At which order in the interaction does each density-matrix bound fail? 1H-1,2,4-triazole (C₂H₃N₃), (8e, 8o)

The model geometry is planar Cs, with these bond lengths in Å: C1–N1 1.35; C1–N3 1.31; C2–N1 1.31; C2–N2 1.35; N2–N3 1.34; C1–H1 1.07; C2–H2 1.07; N2–H3 1.01. Angles: N3–C1–N1 114°, C2–N1–C1 104°, H1–C1–N1 123°, H2–C2–N1 126°, H3–N2–N3 121°. H is the Coulomb Hamiltonian of 8 electrons in the 8 active orbitals of a ¹A′ CASSCF/cc-pVDZ solution, with 14 inner orbitals (13 a′, 1 a″) kept full. The orbitals listed are the canonical Hartree–Fock orbitals of this H. This finite model is defined by its integrals in double precision, and its lower bounds say nothing about the continuum.

Orbitals (Cs labels; main atomic weights):
1 (a′): σ(C2–N1, N2–H3); N2 2p 30%, H3 1s 21%, N1 2p 17%
2 (a′): σ(C2–N1, N2–H3); N1 2p 35%, C2 2p 20%, N2 2p 17%
3 (a″): π(C1–N1, C2–N1); N1 2p 48%, C1 2p 34%
4 (a″): π(C2–N1, C1–N3); N3 2p 45%, C2 2p 27%
5 (a″): π*(C–N, N–N); N3 2p 34%, C1 2p 24%, C2 2p 23%
6 (a″): π*(C1–N1, C2–N1); N1 2p 38%, C2 2p 27%, C1 2p 26%
7 (a′): σ*(N2–H3); H3 1s 57%, N2 2p 20%
8 (a′): σ*(C2–N1); C2 2p 28%, N1 2p 27%, C2 2s 21%

The determinant Φ with occupations |22220000⟩ lies at −240.8234 hartree. E is H's lowest singlet eigenvalue, in millihartree (mEh) from there, and −E will be called the correlation energy. Now let F be Φ's Fock operator and H(λ) = F + λ(H − F), with integrals again in double precision. E(λ) is its lowest singlet eigenvalue minus ⟨Φ|H(λ)|Φ⟩. How do the lower bounds on E(λ)/λ² depend on λ?

Energy bounds are rounded outwards (lower ones down, upper ones up). The gaps and percentages that follow come from the printed numbers.

⟨H⟩ is linear in the one- and two-electron density matrices (the moments), so its minimum under conditions that every state obeys is a lower bound, here certified in interval arithmetic. The minimizing moments are called the optimum. With annihilators a, occupations n = a†a and their total N, ⟨B†B⟩ ≥ 0 for any linear combination B of monomials aa (D), a†a† (Q) or a†a (G). For aaa (T1) or a†aa (T2), the three-electron terms cancel in ⟨B†B + BB†⟩ ≥ 0. The moments are spin-invariant, and obey the sum rules ⟨X(N − 8)⟩ = ⟨XS_z⟩ = 0 for X = 1 or a†a.

The orbital energies are −880, −760, −482, −376, 239, 340, 721, 926 mEh. As λ → 0, E/λ² tends to the MP2 energy. In it, moving electrons i,j → a,b gives −c(x² + y² − xy)/Δ, with the repulsion integrals x = (i,a|j,b) and y = (i,b|j,a), the rise Δ in orbital energies, and c = 1, 2 or 4 orderings of the indices. The largest terms are:
4,4 → 5,5: (4,5|4,5) = 106, so −106²/1230 = −9.1
3,3 → 6,6: (3,6|3,6) = 102, so −102²/1644 = −6.3
3,4 → 5,6: (3,5|4,6) = 53 and (3,6|4,5) = 16, so −4×(53² + 16² − 53×16)/1437 = −6.2
2,3 → 6,8: (2,6|3,8) = 11 and (2,8|3,6) = 64, so −4×(11² + 64² − 11×64)/2508 = −5.6
2,4 → 6,8: (2,6|4,8) = −9 and (2,8|4,6) = −59, so −4×(9² + 59² − 9×59)/2402 = −5.0
1,1 → 7,7: (1,7|1,7) = 118, so −118²/3202 = −4.3
2,2 → 8,8: (2,8|2,8) = 115, so −115²/3372 = −3.9
From unrounded integrals, all terms add up to −71.95 (uncertified).

Bounds on E/λ², from above by the numerically exact full-CI state Ψ, with each gap as a share of that correlation energy. Pauli caps each spin orbital at one electron, and – was not solved. At λ = 2, the lowest state is no longer one that resembles Φ.
λ | weight of Φ | upper | D+Pauli | DQ | DG | DQG | DQG+T1 | DQG+T1+T2
1/32 | 0.99996 | −72.535 | −81523 (112291%) | −322 (344%) | −79.32 (9.4%) | −77.02 (6.2%) | −72.909 (0.52%) | –
1/16 | 0.99985 | −73.134 | −41260 (56317%) | −319 (336%) | −80.01 (9.4%) | −77.67 (6.2%) | −73.506 (0.51%) | –
1/8 | 0.9994 | −74.3762 | −21130 (28310%) | −315 (324%) | −81.43 (9.5%) | −79.01 (6.2%) | −74.748 (0.50%) | −74.3770 (0.0011%)
1/4 | 0.9974 | −77.0441 | −11067 (14265%) | −308 (300%) | −84.53 (9.7%) | −81.95 (6.4%) | −77.442 (0.52%) | −77.0485 (0.0057%)
1/2 | 0.9874 | −83.2875 | −6029 (7139%) | −302 (263%) | −91.84 (10%) | −88.98 (6.8%) | −83.862 (0.69%) | −83.3175 (0.036%)
1 | 0.919 | −101.602 | −3448 (3294%) | −655 (545%) | −113.19 (11%) | −109.89 (8.2%) | −103.216 (1.6%) | −101.849 (0.24%)
2 | 0.007 | −196.626 | −2266 (1052%) | −1509 (667%) | −210.83 (7.2%) | −207.08 (5.3%) | −200.47 (2.0%) | −197.897 (0.65%)
−1/2 | 0.9929 | −64.0313 | −8941 (13863%) | −459 (617%) | −70.05 (9.4%) | −68.36 (6.8%) | −64.634 (0.94%) | −64.0416 (0.016%)
−1 | 0.977 | −58.0674 | −5497 (9367%) | −2015 (3370%) | −64.20 (11%) | −62.82 (8.2%) | −59.075 (1.7%) | −58.1197 (0.090%)
seconds at λ = 1 | – | – | 0.1 | 0.1 | 0.2 | 0.2 | 0.5 | 3.8

If a gap in E goes as λᵖ, then doubling λ multiplies the gap in E/λ² by 2ᵖ⁻².
conditions | λ | p
D+Pauli | 1/32 to 1/16 | 2 + log₂(41186.866/81450.465) = 1.0
DQ | 1/32 to 1/16 | 2 + log₂(245.866/249.465) = 2.0
DG | 1/32 to 1/16 | 2 + log₂(6.876/6.785) = 2.0
DQG | 1/32 to 1/16 | 2 + log₂(4.536/4.485) = 2.0
DQG+T1 | 1/32 to 1/16 | 2 + log₂(0.372/0.374) = 2.0
DQG+T1+T2 | 1/4 to 1/2 | 2 + log₂(0.0300/0.0044) = 4.8
To judge by these couplings: D+Pauli fails already at first order; DQ, DG, DQG and DQG+T1 get the second-order (MP2) term wrong; DQG+T1+T2 has an error that falls much faster than λ².

An eigenvalue is the least value of a condition's mean square over B with coefficients of norm 1. These are uncertified, like the moments below (– if above −10⁻⁵).
λ | 1/8 | 1/4 | 1/2 | 1 | 2 | −1/2 | −1
G at the DQ optimum | −0.015 | −0.059 | −0.22 | −3.0 | −3.0 | −0.30 | −3.0
T1 at the DQG optimum | −0.00006 | −0.00028 | −0.0013 | −0.0074 | −0.080 | −0.00065 | −0.0022
T2 at the DQG optimum | −0.00012 | −0.00054 | −0.0026 | −0.013 | −0.12 | −0.0012 | −0.0038

At λ = 1/4, the DQ optimum violates G, for example on orbitals 3 [π(C1–N1, C2–N1)] and 4 [π(C2–N1, C1–N3)]. Take B₁ = a†₃↑a₄↓ and B₂ = a†₄↑a₃↓.
rounded mean of | Ψ | DQ
B₁†B₁ = (1−n₃↑)n₄↓ = n₄↓ − n₃↑n₄↓ | 0.0006 | 0.0003
B₂†B₂ = n₃↓(1−n₄↑) = n₃↓ − n₃↓n₄↑ | 0.0009 | 0.0003
B₁†B₂ = a†₄↓a₃↑a†₄↑a₃↓ = −a†₄↑a†₄↓a₃↓a₃↑ | −0.0004 | −0.0028
In the last column the cross term's size exceeds the Cauchy–Schwarz limit √(0.0003×0.0003) = 0.0003. For B = B₁ + B₂, ⟨B†B⟩ = 0.0003 + 0.0003 − 2×0.0028 = −0.0050, against 0.0007 in Ψ.

At λ = 1/4, the DQG optimum violates T1, for example on orbitals 3 [π(C1–N1, C2–N1)], 4 [π(C2–N1, C1–N3)], 5 [π*(C–N, N–N)] and 6 [π*(C1–N1, C2–N1)]. Take B₁ = a₅↑a₄↑a₃↓ and B₂ = a₆↑a₄↑a₃↓ (braces are anticommutators).
rounded mean of | Ψ | DQG
{B₁†, B₁} = n₃↓n₄↑n₅↑ + (1−n₃↓)(1−n₄↑)(1−n₅↑) = 1 − n₃↓ − n₄↑ − n₅↑ + n₃↓n₄↑ + n₃↓n₅↑ + n₄↑n₅↑ | 0.00033 | 0.00032
{B₂†, B₂} = n₃↓n₄↑n₆↑ + (1−n₃↓)(1−n₄↑)(1−n₆↑) | 0.00021 | 0.00005
{B₁†, B₂} = [n₃↓n₄↑ − (1−n₃↓)(1−n₄↑)]a†₅↑a₆↑ = −(1 − n₃↓ − n₄↑)a†₅↑a₆↑ | −0.00015 | −0.00026
In the last column the cross term's size exceeds the Cauchy–Schwarz limit √(0.00032×0.00005) = 0.00013. For B = B₁ + B₂, ⟨B†B + BB†⟩ = 0.00032 + 0.00005 − 2×0.00026 = −0.00015, against 0.00024 in Ψ.

At λ = 1/4, the DQG optimum violates T2, for example on orbitals 3 [π(C1–N1, C2–N1)], 4 [π(C2–N1, C1–N3)], 5 [π*(C–N, N–N)] and 6 [π*(C1–N1, C2–N1)]. Take B₁ = a†₅↓a₆↑a₄↑, B₂ = a†₃↓a₄↑a₃↑ and B₃ = a†₆↓a₅↑a₄↑.
rounded mean of | Ψ | DQG
{B₁†, B₁} = n₄↑(1−n₅↓)n₆↑ + (1−n₄↑)n₅↓(1−n₆↑) = n₅↓ − n₄↑n₅↓ + n₄↑n₆↑ − n₅↓n₆↑ | 0.00106 | 0.00091
{B₂†, B₂} = n₃↑(1−n₃↓)n₄↑ + (1−n₃↑)n₃↓(1−n₄↑) | 0.00025 | 0.00029
{B₃†, B₃} = n₄↑n₅↑(1−n₆↓) + (1−n₄↑)(1−n₅↑)n₆↓ | 0.00036 | 0.00028
{B₁†, B₂} = −[n₄↑ + (1−n₄↑)]a†₃↓a†₆↑a₅↓a₃↑ = −a†₃↓a†₆↑a₅↓a₃↑ | −0.00014 | −0.00021
{B₁†, B₃} = −[n₄↑ + (1−n₄↑)]a†₆↑a†₆↓a₅↓a₅↑ = −a†₆↑a†₆↓a₅↓a₅↑ | −0.00041 | −0.00040
{B₂†, B₃} = −[n₄↑ + (1−n₄↑)]a†₃↑a†₆↓a₅↑a₃↓ = −a†₃↑a†₆↓a₅↑a₃↓ | −0.00014 | −0.00021
For B = B₁ + 2B₂ + 2B₃, the last column gives ⟨B†B + BB†⟩ = 0.00091 + 4×0.00029 + 4×0.00028 − 4×0.00021 − 4×0.00040 − 8×0.00021 = −0.00093, against 0.00018 in Ψ.

At λ = 2, the DQ optimum violates G, for example on orbitals 4 [π(C2–N1, C1–N3)], 5 [π*(C–N, N–N)] and 8 [σ*(C2–N1)]. Take B₁ = a†₅↑a₈↓ and B₂ = a†₄↑a₈↓.
rounded mean of | Ψ | DQ
B₁†B₁ = (1−n₅↑)n₈↓ = n₈↓ − n₅↑n₈↓ | 0.042 | 0.007
B₂†B₂ = (1−n₄↑)n₈↓ = n₈↓ − n₄↑n₈↓ | 0.040 | −0.103
B₁†B₂ = −n₈↓a†₄↑a₅↑ | −0.002 | −0.544
The last column's −0.103 for B₂ is already impossible, and the cross term makes it worse. For B = B₁ + B₂, ⟨B†B⟩ = 0.007 − 0.103 − 2×0.544 = −1.184, against 0.078 in Ψ.

At λ = −1, the DG optimum violates Q, for example on orbitals 4 [π(C2–N1, C1–N3)], 5 [π*(C–N, N–N)] and 6 [π*(C1–N1, C2–N1)]. Take B₁ = a†₅↑a†₅↓, B₂ = a†₆↑a†₆↓ and B₃ = a†₄↑a†₄↓.
rounded mean of | Ψ | DG
B₁†B₁ = (1−n₅↑)(1−n₅↓) = 1 − n₅↑ − n₅↓ + n₅↑n₅↓ | 0.9909 | 0.9901
B₂†B₂ = (1−n₆↑)(1−n₆↓) = 1 − n₆↑ − n₆↓ + n₆↑n₆↓ | 0.9874 | 0.9876
B₃†B₃ = (1−n₄↑)(1−n₄↓) = 1 − n₄↑ − n₄↓ + n₄↑n₄↓ | 0.0055 | 0.0052
B₁†B₂ = a₅↓a₅↑a†₆↑a†₆↓ = a†₆↑a†₆↓a₅↓a₅↑ | 0.0040 | 0.0058
B₁†B₃ = a₅↓a₅↑a†₄↑a†₄↓ = a†₄↑a†₄↓a₅↓a₅↑ | 0.0584 | 0.0678
B₂†B₃ = a₆↓a₆↑a†₄↑a†₄↓ = a†₄↑a†₄↓a₆↓a₆↑ | 0.0437 | 0.0521
For B = B₁ + B₂ − 13B₃, the last column gives ⟨B†B⟩ = 0.9901 + 0.9876 + 169×0.0052 + 2×0.0058 − 26×0.0678 − 26×0.0521 = −0.2493, against 0.2612 in Ψ.

The DQ gap is 48 times the DG gap with repulsion (λ = 1), and 319 times it with attraction (λ = −1).